Mean-field theory and entanglement in a compass model in a field on a bow tie

Each site has a spin ½ with Pauli matrices X, Y, Z, and a string is a product of these. Is the lowest energy of a product of single-site states also a lower bound on the lowest eigenvalue E₀?
  (a) H = −Y₁Y₂ − 2X₁X₃ − 2Z₂Z₃ − 2Y₃Y₄ − 2Z₃Z₅ − X₄X₅ − 2X₁ − 2X₂ − X₃ − 2X₄ − 2X₅
  (b) H = −2Z₁Z₂ − 2X₁X₃ − 2X₂X₃ − 2Y₃Y₄ − 2Z₃Z₅ − 2X₄X₅ − X₁ − X₂ − X₃ − X₄ − X₅

Bounds are rounded outwards (lower ones down, upper ones up). Percentages come from the rounded numbers as printed.

(a) Such a product, with Bloch vectors (xᵢ, yᵢ, zᵢ), has the energy E = −y₁y₂ − 2x₁x₃ − 2z₂z₃ − 2y₃y₄ − 2z₃z₅ − x₄x₅ − 2x₁ − 2x₂ − x₃ − 2x₄ − 2x₅. Each vector has length at most 1, so with one Lagrange multiplier for each site,
  L = 4(x₁² + y₁²) + 3(x₂² + y₂² + z₂²) + 4(x₃² + y₃² + z₃²) + 3(x₄² + y₄²) + 4(x₅² + z₅²) ≤ 18,
and completing the squares gives
  2E + L + 229/33 = (2y₃ − y₄)² + 2y₄² + (−z₃ + 2z₅)² + (1/3)(3x₂ − 2)² + (1/3)(−y₁ + 3y₂)² + (11/3)y₁² + (1/3)(3z₂ − 2z₃)² + (5/3)z₃² + (2x₁ − x₃ − 1)² + (1/3)(3x₃ − 2)² + (1/3)(3x₄ − x₅ − 2)² + (1/33)(11x₅ − 8)².
So every product of single-site states, and every mixture of them, has E ≥ −(18 + 229/33)/2 = −823/66 ≥ −12.4697.

Now allow entanglement, and start from the state with X₁ = X₂ = X₃ = X₄ = X₅ = 1. With c = cos θ and s = sin θ, U = exp(iθG/2) has U†PU = cP + i·sPG if P anticommutes with G. Apply U in turn for
  G = Y₂Z₃, c₁ = 12/13, s₁ = 5/13
  G = Z₃Y₅, c₂ = 12/13, s₂ = 5/13
  G = Y₃Z₄, c₃ = 24/25, s₃ = −7/25
Only products of the fixed strings have nonzero means in the starting state, so ⟨Y₁Y₂⟩ = 0, ⟨X₁X₃⟩ = ⟨X₃⟩ = c₁c₂c₃ = 3456/4225, ⟨Z₂Z₃⟩ = s₁c₃ = 24/65, ⟨Y₃Y₄⟩ = −s₃ = 7/25, ⟨Z₃Z₅⟩ = s₂c₃ = 24/65, ⟨X₄X₅⟩ = c₂c₃ = 288/325, ⟨X₁⟩ = 1, ⟨X₂⟩ = c₁ = 12/13, ⟨X₄⟩ = c₃ = 24/25, ⟨X₅⟩ = c₂ = 12/13. This gives ⟨H⟩ = −2·(3456/4225) − 2·(24/65) − 2·(7/25) − 2·(24/65) − 288/325 − 2 − 2·(12/13) − 3456/4225 − 2·(24/25) − 2·(12/13) ≤ −12.9893. That is 4.2% deeper than the bound on products. So mean-field theory gives no lower bound, and every ground state is entangled.

On any set of mutually anticommuting strings P, Σ⟨P⟩² ≤ 1, because the operator Σ⟨P⟩P has the mean Σ⟨P⟩² and squares to that same number. These inequalities can be added with weights. The weighted sets
  2 × {Y₁Y₂, X₁}
  2 × {Y₁Y₂, Z₂Z₃, X₂}
  1 × {X₁X₃, Z₂Z₃, Y₃Y₄}
  1 × {Z₂Z₃, Y₃Y₄, X₃}
  2 × {Y₃Y₄, X₄}
  1 × {X₁X₃, Y₃Y₄, Z₃Z₅}
  1 × {Y₃Y₄, Z₃Z₅, X₄X₅}
  2 × {Z₃Z₅, X₅}
add up to 4⟨Y₁Y₂⟩² + 2⟨X₁X₃⟩² + 4⟨Z₂Z₃⟩² + 6⟨Y₃Y₄⟩² + 4⟨Z₃Z₅⟩² + ⟨X₄X₅⟩² + 2⟨X₁⟩² + 2⟨X₂⟩² + ⟨X₃⟩² + 2⟨X₄⟩² + 2⟨X₅⟩² ≤ 12. By Cauchy–Schwarz, with each squared coupling divided by its coefficient in that sum,
  ⟨H⟩² ≤ 12·(1/4 + 4/2 + 4/4 + 4/6 + 4/4 + 1 + 4/2 + 4/2 + 1 + 4/2 + 4/2) = 179,
so all states have ⟨H⟩ ≥ −√179 ≥ −13.3791.

Hence −13.3791 ≤ E₀ ≤ −12.9893, a gap of 3.0% of the trial energy's depth below the spectrum's mean (at 0). Numerically (uncertified) E₀ ≈ −13.1030, so the lower bound has 71% of the slack.

(b) Here E = −2z₁z₂ − 2x₁x₃ − 2x₂x₃ − 2y₃y₄ − 2z₃z₅ − 2x₄x₅ − x₁ − x₂ − x₃ − x₄ − x₅. With
  L = 3(x₁² + z₁²) + 3(x₂² + z₂²) + 5(x₃² + y₃² + z₃²) + 3(x₄² + y₄²) + 3(x₅² + z₅²) ≤ 17,
we have
  2E + L + 5 = (1/3)(−2y₃ + 3y₄)² + (11/3)y₃² + (1/3)(3z₁ − 2z₂)² + (5/3)z₂² + (1/3)(−2z₃ + 3z₅)² + (11/3)z₃² + (1/3)(3x₁ − 2x₃ − 1)² + (1/3)(3x₂ − 2x₃ − 1)² + (7/3)(x₃ − 1)² + (1/3)(3x₄ − 2x₅ − 1)² + (5/3)(x₅ − 1)².
So every product of single-site states has E ≥ −(17 + 5)/2 = −11.

Now allow entanglement, and take these blocks side by side (unnormalized, with Z = 1 on ↑):
  3|↑↑⟩ + 2|↑↓⟩ + 2|↓↑⟩ + 3|↓↓⟩ on sites 1 and 2, with ⟨X₁⟩ = ⟨X₂⟩ = 12/13, ⟨Z₁Z₂⟩ = 5/13
  4|↑↑↑⟩ + 3|↑↑↓⟩ + 5|↑↓↑⟩ + 4|↑↓↓⟩ + 4|↓↑↑⟩ + 5|↓↑↓⟩ + 3|↓↓↑⟩ + 4|↓↓↓⟩ on sites 3, 4 and 5, with ⟨X₃⟩ = ⟨X₄X₅⟩ = 31/33, ⟨X₄⟩ = ⟨X₅⟩ = 32/33, ⟨Y₃Y₄⟩ = ⟨Z₃Z₅⟩ = 8/33
A term's mean is the product of its parts' means in the blocks. This gives ⟨H⟩ = −2·(5/13) − 2·(12/13)·(31/33) − 2·(12/13)·(31/33) − 2·(8/33) − 2·(8/33) − 2·(31/33) − 12/13 − 12/13 − 31/33 − 32/33 − 32/33 = −1689/143 ≤ −11.8111. That is 7.4% deeper than the bound on products, so the ground state is entangled.

The weighted sets
  1 × {Z₁Z₂, X₁}
  1 × {Z₁Z₂, X₂}
  2 × {Z₁Z₂, X₂X₃}
  1 × {Y₃Y₄, X₄}
  2 × {X₁X₃, Y₃Y₄, Z₃Z₅}
  1 × {Y₃Y₄, Z₃Z₅, X₃}
  2 × {Y₃Y₄, Z₃Z₅, X₄X₅}
  1 × {Z₃Z₅, X₅}
add up to 4⟨Z₁Z₂⟩² + 2⟨X₁X₃⟩² + 2⟨X₂X₃⟩² + 6⟨Y₃Y₄⟩² + 6⟨Z₃Z₅⟩² + 2⟨X₄X₅⟩² + ⟨X₁⟩² + ⟨X₂⟩² + ⟨X₃⟩² + ⟨X₄⟩² + ⟨X₅⟩² ≤ 11. By Cauchy–Schwarz,
  ⟨H⟩² ≤ 11·(4/4 + 4/2 + 4/2 + 4/6 + 4/6 + 4/2 + 1 + 1 + 1 + 1 + 1) = 440/3,
so all states have ⟨H⟩ ≥ −12.1107.

Hence −12.1107 ≤ E₀ ≤ −11.8111, a gap of 2.5% of the trial energy's depth below the spectrum's mean (at 0). Numerically E₀ ≈ −11.8371, so the lower bound has 91% of the slack.